Laser alignment of BrSeI at 3 GW/cm²

Treat BrSeI as a rigid rotor with polarizabilities 19.13, 11.97 and 9.79 Å³ along its principal axes of inertia a, b and c (B3LYP/def2-TZVPPD), in a linearly polarized, nonresonant laser. With no angular momentum about the polarization, a state is a function of the polarization's direction n = (x, y, z) in that frame. In GHz, with L = −i n×∇ on the unit sphere, rounded rotational constants, a coupling of 0.3163 per Å³·GW/cm² and an isotropic shift dropped,

H = 4.05 L_x² + 0.679 L_y² + 0.581 L_z² − 8.86x² − 2.07y².

Ignoring nuclear spin, bound the ground level E, the distance δ to the lowest level that is odd under n → −n, and the alignment ⟨x²⟩. All claims are about this model, not about experiment.

Bounds, including derived ones, are rounded outwards (lower ones down, upper ones up). Percentages come from the printed numbers.

Write X = x², Y = y² and Z = z², so that X + Y + Z = 1. Since ‖(iL_x − w·yz)ψ‖² ≥ 0, L_x² ≥ w(Z − Y) − w²YZ for any real w, and cyclically for the other axes. The choices w = (−0.105, 2.95, −2.845) give

4.05 L_x² ≥ −0.42525(Z − Y) − 0.04465125YZ,
0.679 L_y² ≥ 2.00305(X − Z) − 5.9089975ZX,
0.581 L_z² ≥ −1.652945(Y − X) − 4.702628525XY,

so H ≥ U ≈ −5.204X − 3.2977Y − 2.4283Z − 0.0447YZ − 5.909ZX − 4.7026XY. A quadratic on a triangle is lowest at a corner, or at a stationary point of an edge or of the inside. The corners give −5.2040, −3.2977 and −2.4283, and the stationary points −5.6194 at (0.735, 0, 0.265), −5.6197 at (0.703, 0.297, 0) and −5.6190 at (0.722, 0.123, 0.155). Hence E ≥ −5.620, where the potential alone gives −8.86.

The table shows what each square is worth, with the other w's optimized again. If the w's add to zero, U is the local energy of the exponential of a quadratic form, as in Barta's method. Slack is the distance to the best upper bound below, −5.1913841053, relative to the zero-point energy 3.67.

choice | bound | slack
all three free | −5.620 | 12%
sum zero: (−0.105, 2.95, −2.845) | −5.620 | 12%
without 4.05 L_x² | −5.627 | 12%
without 0.679 L_y² | −6.52 | 36%
without 0.581 L_z² | −6.37 | 32%

Here the third free parameter gains almost nothing over Barta's form.

From above, |x|² has ⟨x²⟩ = 5/7 and energy 1.26·4/3 − 8.86·5/7 − 2.07/7, so E ≤ −4.944, too high by 6.7% of the zero-point energy. To converge, keep the spherical harmonics of one parity up to degree J (Ritz's upper bound), and among the rest replace the potential by −8.86. That lowers H and leaves only degree J + 2 coupled, while higher degrees lie above 0.581(J + 4)(J + 5) − 8.86.

J (even, odd) | E | odd level | δ | time
0, 1 | [−6.9, −3.6] | [−5.5, −4.4] | [−1.9, 2.5] | 10 ms
2, 3 | [−5.24, −5.09] | [−5.046, −5.026] | [0.04, 0.22] | 10 ms
4, 5 | [−5.1916, −5.1902] | [−5.041606, −5.041507] | [0.1485, 0.1501] | 10 ms
6, 7 | [−5.1913845, −5.1913805] | [−5.04159476, −5.04159457] | [0.149785, 0.149790] | 20 ms
8, 9 | [−5.1913841102, −5.1913841053] | [−5.0415947421, −5.0415947416] | [0.149789, 0.149790] | 30 ms

This passes the three squares at J = 2. Without the laser δ would be 1.26, so it is now 0.12 of that. E is concave in the coefficient 8.86 of −x², with slope −⟨x²⟩. It is at least −5.12948 at 8.77 and −5.2535 at 8.95, and at most −5.19138 midway. So (−5.12948 + 5.19138)/0.09 ≤ ⟨x²⟩ ≤ (−5.19138 + 5.2535)/0.09, and the a axis of BrSeI has 0.6877 ≤ ⟨x²⟩ ≤ 0.6903. The last Ritz state has means (0.689, 0.158, 0.153) for (X, Y, Z), uncertified.

Gaps and ratios use the printed bounds unless stated. Intermediate decimals and uncertified values are each rounded from full precision.